A local average in the lattice gas with at most two particles to a bond on the hyperoctagon lattice

The infinite hyperoctagon lattice has sites A, B, C and D in each cell (x,y,z). The bonds are A–B, A–C(1,0,0), A–D(0,0,−1), B–C, B–D, C–D(0,1,0) and their translates, where a bare letter means cell 0. Each site holds n = 0 to 2 particles, and cᵢⱼ is 1 if nᵢ + nⱼ > 2 and otherwise 0. The Boltzmann weight has a factor (1 − cᵢⱼ) for each bond and (1/2)^nᵢ for each site. Bound ⟨nᵢ⟩ on site A, averaged over the lattice's symmetries, in any periodic Gibbs state.

Bounds are rounded outwards (lower ones down, upper ones up), and the gaps between them come from the printed numbers.

Averaging over lattice symmetries keeps a state Gibbs. In a Gibbs state any finite set of free sites has Boltzmann probabilities given its boundary (the Dobrushin–Lanford–Ruelle equations), but the boundary's distribution is unknown. So any quantity's average lies between its least and greatest conditional mean, and terms that average to zero by symmetry may be added to it first. The tables give these conditional means, with one boundary state for each distinct row of means, and in each ⟨X⟩ is the wanted average. Boundary states that break an exclusion, or leave the free sites no allowed state, cannot occur and are left out.

Let site 0 = A be free, with the boundary 1 = B, 2 = C(1,0,0), 3 = D(0,0,−1). Take X = n₀, Y = n₀², V = (n₁² + n₂² + n₃²)/3 and W = (n₁ + n₂ + n₃)/3. By symmetry ⟨Y⟩ = ⟨V⟩ and ⟨X⟩ = ⟨W⟩.
boundary | odds 0:1:2 | X | Y | V | W | X − (1/6)(Y − V) − (1/6)(X − W) | X − (1/22)(Y − V) − (3/22)(X − W)
000 | 4:2:1 | 4/7 | 6/7 | 0 | 0 | 1/3 | 5/11
001 | 2:1:0 | 1/3 | 1/3 | 1/3 | 1/3 | 1/3 | 0.333
002 | 1:0:0 | 0 | 0 | 4/3 | 2/3 | 1/3 | 0.152
011 | 2:1:0 | 1/3 | 1/3 | 2/3 | 2/3 | 0.444 | 0.394
012 | 1:0:0 | 0 | 0 | 5/3 | 1 | 0.444 | 0.212
022 | 1:0:0 | 0 | 0 | 8/3 | 4/3 | 0.667 | 0.303
111 | 2:1:0 | 1/3 | 1/3 | 1 | 1 | 0.556 | 5/11
112 | 1:0:0 | 0 | 0 | 2 | 4/3 | 0.556 | 0.273
122 | 1:0:0 | 0 | 0 | 3 | 5/3 | 0.778 | 0.364
222 | 1:0:0 | 0 | 0 | 4 | 2 | 1.000 | 5/11
X − (1/6)(Y − V) − (1/6)(X − W) is least at 000, 001 and 002, so ⟨X⟩ ≥ 1/3. X − (1/22)(Y − V) − (3/22)(X − W) is greatest at 000, 111 and 222, so ⟨X⟩ ≤ 5/11.

Let sites 0 = A and 1 = B be free, with the boundary 2 = C(1,0,0), 3 = D(0,0,−1), 4 = C, 5 = D. Take X = (n₀ + n₁)/2, Y = (n₀² + n₁²)/2, V = (n₂² + n₃² + n₄² + n₅²)/4 and W = (n₂ + n₃ + n₄ + n₅)/4. By symmetry ⟨Y⟩ = ⟨V⟩ and ⟨X⟩ = ⟨W⟩.
boundary | odds 00:01:02:10:11:20 | X | Y | V | W | X − (7/31)(Y − V) + (3/31)(X − W) | X − (8/129)(Y − V) − (1/37)(X − W)
0000 | 4:2:1:2:1:1 | 5/11 | 7/11 | 0 | 0 | 11/31 | 0.4028
0001 | 4:2:0:2:1:1 | 2/5 | 1/2 | 1/4 | 1/4 | 0.358 | 0.380
0002 | 4:0:0:2:0:1 | 2/7 | 3/7 | 1 | 1/2 | 0.394 | 0.327
0011 | 4:2:0:2:1:1 | 2/5 | 1/2 | 1/2 | 1/2 | 0.390 | 0.4027
0012 | 4:0:0:2:0:1 | 2/7 | 3/7 | 5/4 | 3/4 | 0.426 | 0.349
0022 | 4:0:0:2:0:1 | 2/7 | 3/7 | 2 | 1 | 0.571 | 0.402
0101 | 4:2:0:2:1:0 | 1/3 | 1/3 | 1/2 | 1/2 | 11/31 | 0.348
0102 | 2:0:0:1:0:0 | 1/6 | 1/6 | 5/4 | 3/4 | 11/31 | 0.250
0111 | 4:2:0:2:1:0 | 1/3 | 1/3 | 3/4 | 3/4 | 0.387 | 0.370
0112 | 2:0:0:1:0:0 | 1/6 | 1/6 | 3/2 | 1 | 0.387 | 0.272
0122 | 2:0:0:1:0:0 | 1/6 | 1/6 | 9/4 | 5/4 | 0.532 | 0.325
0202 | 1:0:0:0:0:0 | 0 | 0 | 2 | 1 | 11/31 | 0.151
0212 | 1:0:0:0:0:0 | 0 | 0 | 9/4 | 5/4 | 0.387 | 0.173
0222 | 1:0:0:0:0:0 | 0 | 0 | 3 | 3/2 | 0.532 | 0.227
1111 | 4:2:0:2:1:0 | 1/3 | 1/3 | 1 | 1 | 0.419 | 0.393
1112 | 2:0:0:1:0:0 | 1/6 | 1/6 | 7/4 | 5/4 | 0.419 | 0.294
1122 | 2:0:0:1:0:0 | 1/6 | 1/6 | 5/2 | 3/2 | 0.565 | 0.347
1212 | 1:0:0:0:0:0 | 0 | 0 | 5/2 | 3/2 | 0.419 | 0.196
1222 | 1:0:0:0:0:0 | 0 | 0 | 13/4 | 7/4 | 0.565 | 0.249
2222 | 1:0:0:0:0:0 | 0 | 0 | 4 | 2 | 0.710 | 0.302
X − (7/31)(Y − V) + (3/31)(X − W) is least at 0000, 0101 and two other rows, so ⟨X⟩ ≥ 11/31. X − (8/129)(Y − V) − (1/37)(X − W) is greatest at 0000, so ⟨X⟩ ≤ 0.4028.

Using every such identity gives a linear program for the boundary states' probabilities. Each row below adds one set of free sites, which replaces any that it contains. Gaps are relative to |⟨nᵢ⟩|, which is 0.369 at the last row's midpoint.
region added | unknowns | ⟨nᵢ⟩ ≥ | ⟨nᵢ⟩ ≤ | gap | time
each single site | 10 | 0.333 | 0.455 | 33% | 0.01 s
A, B | 27 | 0.360 | 0.374 | 3.8% | <0.01 s
A, B, C | 135 | 0.3666 | 0.3734 | 1.8% | 0.04 s
A, B, C, D | 138 | 0.3669 | 0.3734 | 1.8% | 0.05 s
A, B, A(1,0,0), B(1,0,0), C(1,0,0) | 1,272 | 0.3670 | 0.3703 | 0.89% | 5 s

In row 3, the range is [0.0000, 0.5715] from one region and its own symmetries alone, [0.3617, 0.3749] with identities between single sites and [0.3664, 0.3734] with those between pairs. The largest shifts, in total variation, that each neighbour alone can cause in a site's distribution sum to as much as 3×3/7 ≈ 1.29, so Dobrushin's criterion does not apply. With the weight (1/2)^(nᵢ) changed to w^(nᵢ), row 3 gives [0.1912, 0.1915] at w = 1/5, [0.2836, 0.2855] at w = 1/3, [0.4264, 0.4406] at w = 2/3 and [0.4636, 0.4846] at w = 4/5.